Chiral Rabi model with a Kerr term: bounds on ⟨b†b⟩

A doublet (σz = ±1, σ₊ = σ₋† = |↑⟩⟨↓|) couples to untruncated oscillators a and b. In units of a's quantum,
H = a†a + 1.25b†b + 0.25σz + 0.2a†²a² + 0.8(aσ₊ + a†σ₋) + 0.8(b†σ₊ + bσ₋).
Enclose ⟨b†b⟩ in the lowest of the states that H connects to |0,0,↓⟩ (no quanta in a, none in b).

Bounds are rounded outwards (lower ones down, upper ones up), and pivots are rounded down. Widths come from the printed numbers.

aσ₊ annihilates |0,0,↓⟩, and b†σ₊ and a†σ₋ alternately generate |0,0,↓⟩, |0,1,↑⟩, |1,1,↓⟩, |1,2,↑⟩, |2,2,↓⟩, …. In this chain d(n) = ⟨n|H|n⟩ and β(n) = ⟨n−1|H|n⟩², counting sites from 0.
|j,j,↓⟩: d(2j) = j + 1.25j − 0.25 + 0.2j(j−1) = 0.2j² + 2.05j − 0.25, β(2j) = 0.64j.
|j,j+1,↑⟩: d(2j+1) = j + 1.25(j+1) + 0.25 + 0.2j(j−1) = 0.2j² + 2.05j + 1.5, β(2j+1) = 0.64(j+1).
Thus d = −0.25, 1.5, 2, 3.75, 4.65, 6.4, 7.7, 9.45, … and β = 0, 0.64, 0.64, 1.28, 1.28, 1.92, 1.92, 2.56, ….

The lowest state is a trial state for H + εb†b, whose lowest level therefore obeys E(ε) ≤ E(0) + ε⟨b†b⟩. So E(0) is needed from above, and E(±ε) from below. The state ψ = (100, −44, 15, −4, 1) has Σψ² = 12178 and Σdψ² = −2500 + 2904 + 450 + 60 + 4.65 = 918.65, and the links subtract 2(4400√0.64 + 660√0.64 + 60√1.28 + 4√1.28) ≥ 8240.8, so ⟨H⟩ ≤ (918.65 − 8240.8)/12178 ≤ −0.6012. Its own value of b†b, (1936 + 225 + 32 + 2)/12178 ≈ 0.180, is no bound.

For ε = 0.05, d(2j) = 0.2j² + 2.1j − 0.25 and d(2j+1) = 0.2j² + 2.1j + 1.55. For any weight q > 0, a link can lower the energy by at most qψ(n)² + (β/q)ψ(n−1)², by a completed square. So H ≥ diag R, with R(n) = d(n) − q(n) − β(n+1)/q(n+1) and q(0) = 0. The weights q(2j) = 2j and q(2j+1) = 2(j+1) give
R(2j) = 0.2j² + 2.1j − 0.25 − 2j − 0.32 = 0.2j² + 0.1j − 0.57,
R(2j+1) = 0.2j² + 2.1j + 1.55 − 2(j+1) − 0.32 = 0.2j² + 0.1j − 0.77.
Beyond site 4, R(n) ≥ R(5) = 0.23 ≥ x = −0.5926, so there the pivots of H − x, eliminated inwards by p(n) = d(n) − x − β(n+1)/p(n+1), are at least q(n). From q(5) = 6, rounding down:
p(4): 5.3426 − 1.92/6 → 5.0226
p(3): 4.4426 − 1.28/5.0226 → 4.1877
p(2): 2.6426 − 1.28/4.1877 → 2.3369
p(1): 2.1426 − 0.64/2.3369 → 1.8687
p(0): 0.3426 − 0.64/1.8687 → 0.0001
All are positive, so E(0.05) ≥ −0.5926.

For ε = −0.05, d(2j) = 0.2j² + 2j − 0.25 and d(2j+1) = 0.2j² + 2j + 1.45. The same q gives R(2j) = 0.2j² − 0.57 and R(2j+1) = 0.2j² − 0.87. Beyond site 4, R(n) ≥ R(5) = −0.07 ≥ x = −0.6107, and from q(5) = 6:
p(4): 5.1607 − 1.92/6 → 4.8407
p(3): 4.2607 − 1.28/4.8407 → 3.9962
p(2): 2.5607 − 1.28/3.9962 → 2.2403
p(1): 2.0607 − 0.64/2.2403 → 1.775
p(0): 0.3607 − 0.64/1.775 → 0.0001
So E(−0.05) ≥ −0.6107.

Hence ⟨b†b⟩ ≥ (−0.5926 + 0.6012)/0.05 = 0.172 and ⟨b†b⟩ ≤ (−0.6012 + 0.6107)/0.05 = 0.19. With more digits in the energies, and ⟨b†b⟩ ≈ 0.181 as the scale:
last site kept | ε | lower | upper | width/⟨b†b⟩
2 | ±0.1 | 0.11 | 1.74 | 9.0
2 | ±0.01 | −0.37 | 0.73 | 6.1
2 | ±0.001 | −5.3 | 5.7 | 61
4 | ±0.1 | 0.172 | 0.190 | 0.099
4 | ±0.01 | 0.1775 | 0.1840 | 0.036
4 | ±0.001 | 0.157 | 0.205 | 0.27
7 | ±0.1 | 0.172 | 0.190 | 0.099
7 | ±0.01 | 0.1799 | 0.1817 | 0.0099
7 | ±0.001 | 0.18067 | 0.18085 | 9.9e-4

The curvature −E″(0) ≈ 0.17 adds about 0.17|ε| to the width at small ε, while errors in the energies are divided by |ε|. From the row with last site 7 and ε = ±0.001, 0.18067 ≤ ⟨b†b⟩ ≤ 0.18085.